When does a Dirac level dive? Critical couplings of the softened Coulomb field 0.25 ln(1 + 1/(0.25r)) in two dimensions

In the continuum in two dimensions (ħ = c = 1, unit mass), the radial Dirac equations are G′ + κG/r = (1 + E − V)F and F′ − κF/r = (1 − E + V)G. Here V = −ζf, with f = 0.25 ln(1 + 1/(0.25r)). For κ = −1/2, 1/2 and −3/2, bound the ζ at which the lowest level reaches the lower continuum, E = −1. Errors are relative to that ζ.

Bounds are rounded outwards (lower ones down, upper ones up). Errors come from the printed numbers.

At E = −1, eliminating F leaves the form ∫[(G′ + κG/r)²/(ζf) + (2 − ζf)G²] dr, which is positive until the level dives. Completing the square with any y(r) gives ζ ≥ inf L, where L = (2 + y′ − 2κy/r)/((1 + y²)f). Setting the form to zero for a trial G, with averages in G², gives ζ ≤ (1 + √(1 + PK))/P, with P = ⟨f⟩ and K = ⟨(G′/G + κ/r)²/f⟩. From a simple start, and with coefficients from convex optimization, each step adds the term that does best and can be rounded and proved in interval arithmetic, with near ties going to the shorter formula. A few of the others, picked by rank, are compared with it, using unrounded and uncertified optima. The tables give L at a few radii, the lower bound's error, and the time to round and prove it. Errors are measured from the middle of a validated node count's interval.

Take κ = −1/2.
1. With y = 0.5, L = (2 + 0.5/r)/(1.25f) ≥ 4.33, tightest at r ≈ 0.41.
2. Adding ln(1 + 5r) removes 93% of the error. That gain would be 99% as large with r/(1 + r) and 58% with 1/(0.2 + r). With y = 0.04 + 0.34 ln(1 + 5r), y′ + y/r = 0.04/r + 0.34(ln(1 + 5r)/r + 5/(1 + 5r)) and L ≥ 5.097, tightest at r ≈ 0.056 and 0.69.
3. Adding r/√(0.25 + r²) removes 77% of the error. That gain would be 94% as large with r e^(−r) and 31% with 1/(0.2 + r). With y = 0.033 + 0.434 ln(1 + 5r) − 0.1536r/√(0.25 + r²), y′ + y/r = 0.033/r + 0.434(ln(1 + 5r)/r + 5/(1 + 5r)) − 0.6144(1 + 2r²)/(1 + 4r²)^(3/2) and L ≥ 5.142, tightest at r ≈ 0.050, 0.33 and 1.1.
A node count gives 5.15506 < ζ < 5.15507.
step | L(0.04) | L(0.22) | L(0.55) | L(1.1) | L(2) | error | time
1 | 10.05 | 4.63 | 4.41 | 5.12 | 6.55 | 16% | 7 ms
2 | 5.118 | 5.162 | 5.106 | 5.146 | 5.430 | 1.1% | 50 ms
3 | 5.150 | 5.150 | 5.150 | 5.142 | 5.212 | 0.25% | 0.1 s
G = √r e^(−1.3r) has P ≈ 0.522229 and K = ⟨1.3²/f⟩ ≈ 3.60182, so ζ ≤ 5.1651 (0.19%).

Take κ = 1/2.
1. With y = −0.5, L = (2 + 0.5/r)/(1.25f) ≥ 4.33, tightest at r ≈ 0.41.
2. Adding 1/√r removes 94% of the error. That gain would be 94% as large with 1/(0.2 + r). With y = 1.1 − 1.152/√r, y′ − y/r = −1.1/r + 1.728/r^(3/2) and L ≥ 6.51, tightest at r ≈ 0.15 and 1.1.
3. Adding r/(1 + r²) removes 64% of the error. That gain would be 98% as large with r e^(−r). With y = 1.45 − 1.268/√r − 0.424r/(1 + r²), y′ − y/r = −1.45/r + 1.902/r^(3/2) + 0.848r²/(1 + r²)² and L ≥ 6.6, tightest at r ≈ 0.11, 0.75 and 1.8.
A node count gives 6.6516 < ζ < 6.6517.
step | L(0.05) | L(0.28) | L(0.71) | L(1.4) | L(3) | error | time
1 | 8.74 | 4.44 | 4.57 | 5.59 | 8.18 | 35% | 10 ms
2 | 7.03 | 6.61 | 6.59 | 6.58 | 7.80 | 2.1% | 0.1 s
3 | 6.859 | 6.735 | 6.602 | 6.613 | 6.856 | 0.78% | 90 ms
G = r^(3/2) e^(−1.9r) has P ≈ 0.423409 and K = ⟨(2/r − 1.9)²/f⟩ ≈ 5.47937, so ζ ≤ 6.666 (0.22%).

Take κ = −3/2.
1. With y = 0.6, L = (2 + 1.8/r)/(1.36f) ≥ 6.93, tightest at r ≈ 0.94.
2. Adding ln(1 + 2r) removes 97% of the error. That gain would be 99% as large with 1/(2 + r). With y = 0.08 + 0.4382 ln(1 + 2r), y′ + 3y/r = 0.24/r + 0.4382(3 ln(1 + 2r)/r + 2/(1 + 2r)) and L ≥ 7.509, tightest at r ≈ 0.30 and 1.3.
3. Adding e^(−r) removes 88% of the error. That gain would be 96% as large with r e^(−0.5r). With y = −0.185 + 0.5941 ln(1 + 2r) + 0.262e^(−r), y′ + 3y/r = −0.555/r + 0.5941(3 ln(1 + 2r)/r + 2/(1 + 2r)) + 0.262(3/r − 1)e^(−r) and L ≥ 7.5263, tightest at r ≈ 0.46, 1.1 and 2.1.
A node count gives 7.52865 < ζ < 7.52866.
step | L(0.2) | L(0.56) | L(1) | L(1.7) | L(3) | error | time
1 | 10.63 | 7.31 | 6.94 | 7.44 | 9.03 | 8.0% | 8 ms
2 | 7.542 | 7.525 | 7.514 | 7.524 | 7.720 | 0.26% | 60 ms
3 | 7.5829 | 7.5268 | 7.5265 | 7.5266 | 7.5324 | 0.031% | 0.2 s
G = r^(3/2) e^(−1.7r) has P ≈ 0.401415 and K = ⟨1.7²/f⟩ ≈ 7.70778, so ζ ≤ 7.5318 (0.042%).

The local and trial bounds alone prove that κ = −1/2 dives before κ = 1/2, and prove that κ = 1/2 dives before κ = −3/2.